Weighted clusters for a compass-type model on a partly bond-decorated lonsdaleite lattice, K = (−1, −1)

Spins 1/2 with Pauli matrices σ = (X, Y, Z) sit on the infinite lonsdaleite lattice with an extra site on each bond of one kind. Its 3D cell has ten sites (A1 to A4, B1 to B6), and B3(−1,0,0) is B3 shifted by (−1,0,0) cells. Each cell's 14 bonds form two symmetry classes:
class 1, K₁ = −1: x-bonds A1–B1, A1–B2, A1–B3(−1,0,0), A3–B4, A3–B5, A3–B6; y-bonds A2–B1(0,−1,0), A2–B2, A2–B3, A4–B4(0,−1,0), A4–B5, A4–B6(1,0,0) (making sheets)
class 2, K₂ = −1: x-bond A2–A4(0,0,−1); y-bond A1–A3 (original bonds, making dimers)
H = Σ K σᵞᵢσᵞⱼ counts each bond once. Here γ is the bond's own axis. Bound the ground-state energy per site, e.

Bounds are rounded outwards (lower ones down, upper ones up). Gaps and percentages come from the printed numbers.

Let k₁, k₂ be the means of ⟨σᵞσᵞ⟩ over each class. Then e = −1.2 k₁ − 0.2 k₂. A symmetry that permutes the bonds' axes permutes X, Y and Z with them, by a rotation that includes time reversal if the permutation is odd. A site's half of its bonds splits by axis into anticommuting sums, with norms (1.5, 0.5) at A1 and (0.5, 0.5) at B1. Their squares add, so e ≥ −(2/5)√(1.5² + 0.5²) − (3/5)√(0.5² + 0.5²) ≥ −1.0568.

Any state bounds e from above. These repeat a unit along the given cell vectors, perhaps with commuting or disjoint gates on top, so that interval arithmetic can evaluate them on the infinite lattice.
optimized unit | repeated by | e ≤
ten unentangled spins | (1,0,0) (0,1,0) (0,0,1) | −0.8485
ten spins with 14 commuting gates exp(−iθSᶻSᶻ), one a bond, in local axes | (1,0,0) (0,1,0) (0,0,1) | −0.8717
one 11-site and one 9-site cluster | (1,0,0) (0,1,0) (0,0,2) | −0.8739
one 10-site cluster joined by one 4-site and two 3-site gates | (1,0,0) (0,1,0) (0,0,1) | −0.8858

For Anderson's cluster bound, spread one cell's total couplings, −12 for k₁ and −2 for k₂, over the matching terms in a cluster, to make an operator W. Averaged over its symmetry copies, ⟨W⟩ = 10e in the ground state, so e ≥ λ/10 for its lowest eigenvalue λ. The weights can be tuned, and other terms added with weights that cancel over equivalent places, since neither changes that average. These are six of 46 clusters tried with tuned weights, each the best trade-off of bound and simplicity in its size range, except III, picked as a weaker contrast:
I, B1 with its two neighbours and two further sites: B1, A1, A2(0,1,0), A3, A4(0,1,−1)
II, A1 with its four neighbours and two further sites: A1, B1, A3, B2, B3(−1,0,0), A2, A2(−1,0,0)
III, a class-2 bond with its six neighbours: A2, A4(0,0,−1), B2, B3, B1(0,−1,0), B5(0,0,−1), B4(0,−1,−1), B6(1,0,−1)
IV, A1 with its four neighbours and four further sites: A1, B1, A3, B2, B3(−1,0,0), A2(0,1,0), B4, A2, A2(−1,0,0)
V, a class-1 bond with its four neighbours and five further sites: A1, B1, A2(0,1,0), A3, B4, A4(0,1,−1), B2, B3(−1,0,0), A4(0,1,0), A2, A2(−1,0,0)
VI, a class-2 bond with its six neighbours and six further sites: A2, A4(0,0,−1), B2, B3, B1(0,−1,0), B5(0,0,−1), B4(0,−1,−1), B6(1,0,−1), A1, A1(1,0,0), A1(0,−1,0), A3(0,0,−1), A3(1,0,−1), A3(0,−1,−1)

The table has certified lower bounds on e, with the number of free weights in brackets. The gap is from a row's best bound to the best trial state's energy, relative to that energy's magnitude, 0.8858.
cluster | sites | bonds by class | equal weights | tuned weights | added pair terms | added four-site terms | gap | seconds
I | 5 | 2+2 | −0.9545 | none free | none free | none free | 7.8% | <0.1
II | 7 | 5+1 | −0.9606 | −0.9346 (2) | −0.9338 (16) | −0.9338 (130) | 5.4% | 0.6
III | 8 | 6+1 | −1.2166 | none free | none free | none free | 37% | 0.3
IV | 9 | 7+1 | −0.9437 | −0.9221 (4) | −0.9221 (37) | not run | 4.1% | 0.5
V | 11 | 8+2 | −0.9444 | −0.9176 (6) | −0.9176 (62) | not run | 3.6% | 4
VI | 14 | 12+1 | −0.9256 | −0.9073 (1) | −0.9073 (4) | not run | 2.4% | 9
On VI, tuned weights close 46% of the gap from −0.9256 and added pair terms none. The 7 sites of II beat the 8 of III by 0.2828.

Number the sites of VI from 1 to 14. Each row's terms share its weight evenly.
for | terms | equal weight | mean in a ground state of that W | tuned weight
k₁ | 1–3, 1–4, 1–5, 2–6, 2–7, 2–8 | −6 | 0.491 | −7
k₁ | 3–9, 4–10, 5–11, 6–12, 7–14, 8–13 | −6 | 0.848 | −5
k₂ | 1–2 | −2 | 0.609 | −2
Equal weights let k₁ be 0.491 on 1–3 but 0.848 on the equivalent 3–9. Tuning gives these two terms the weights −1.2 and −0.83, and both means become 0.685 in a mixture of the tuned W's lowest states. With these rounded weights, interval Cholesky factorization proves W ≥ −9.0724, so e ≥ −0.9073.

So −0.9073 ≤ e ≤ −0.8858, which is 0.0373 to 0.0588 below the unentangled state's −0.8485. Diagonalizing 10 sites with periods (1,0,0) (0,1,0) (0,0,1) gives an uncertified −0.8967.
uncertified mean | optimum of cluster VI | best trial state | difference × coefficient in e
k₁ | 0.6851 | 0.6881 | −0.0036
k₂ | 0.4258 | 0.3005 | 0.0251
The last column adds up to 0.0215, which is cluster VI's gap.

Retuning cluster V, without added terms, at other values of K₂ gives these bounds, beside its uncertified means:
K₂ | e ≥ | k₁ | k₂
−1.75 | −0.9922 | 0.67 | 0.55
−1.5 | −0.9656 | 0.68 | 0.52
−1.25 | −0.9407 | 0.68 | 0.48
−0.75 | −0.8966 | 0.70 | 0.40
−0.5 | −0.8780 | 0.70 | 0.35
0 | −0.8486 | 0.71 | 0.003
Used as a trial state at another K₂, the original ground state has energy e + (0.2 k₂)(K₂ + 1), which can't be below that row's bound. Since e ≤ −0.8858, K₂ = 0 gives k₂ ≥ (−0.8486 + 0.8858)/0.2 ≥ 0.186 and K₂ = −1.75 gives k₂ ≤ (−0.9922 + 0.8858)/(−0.15) ≤ 0.710.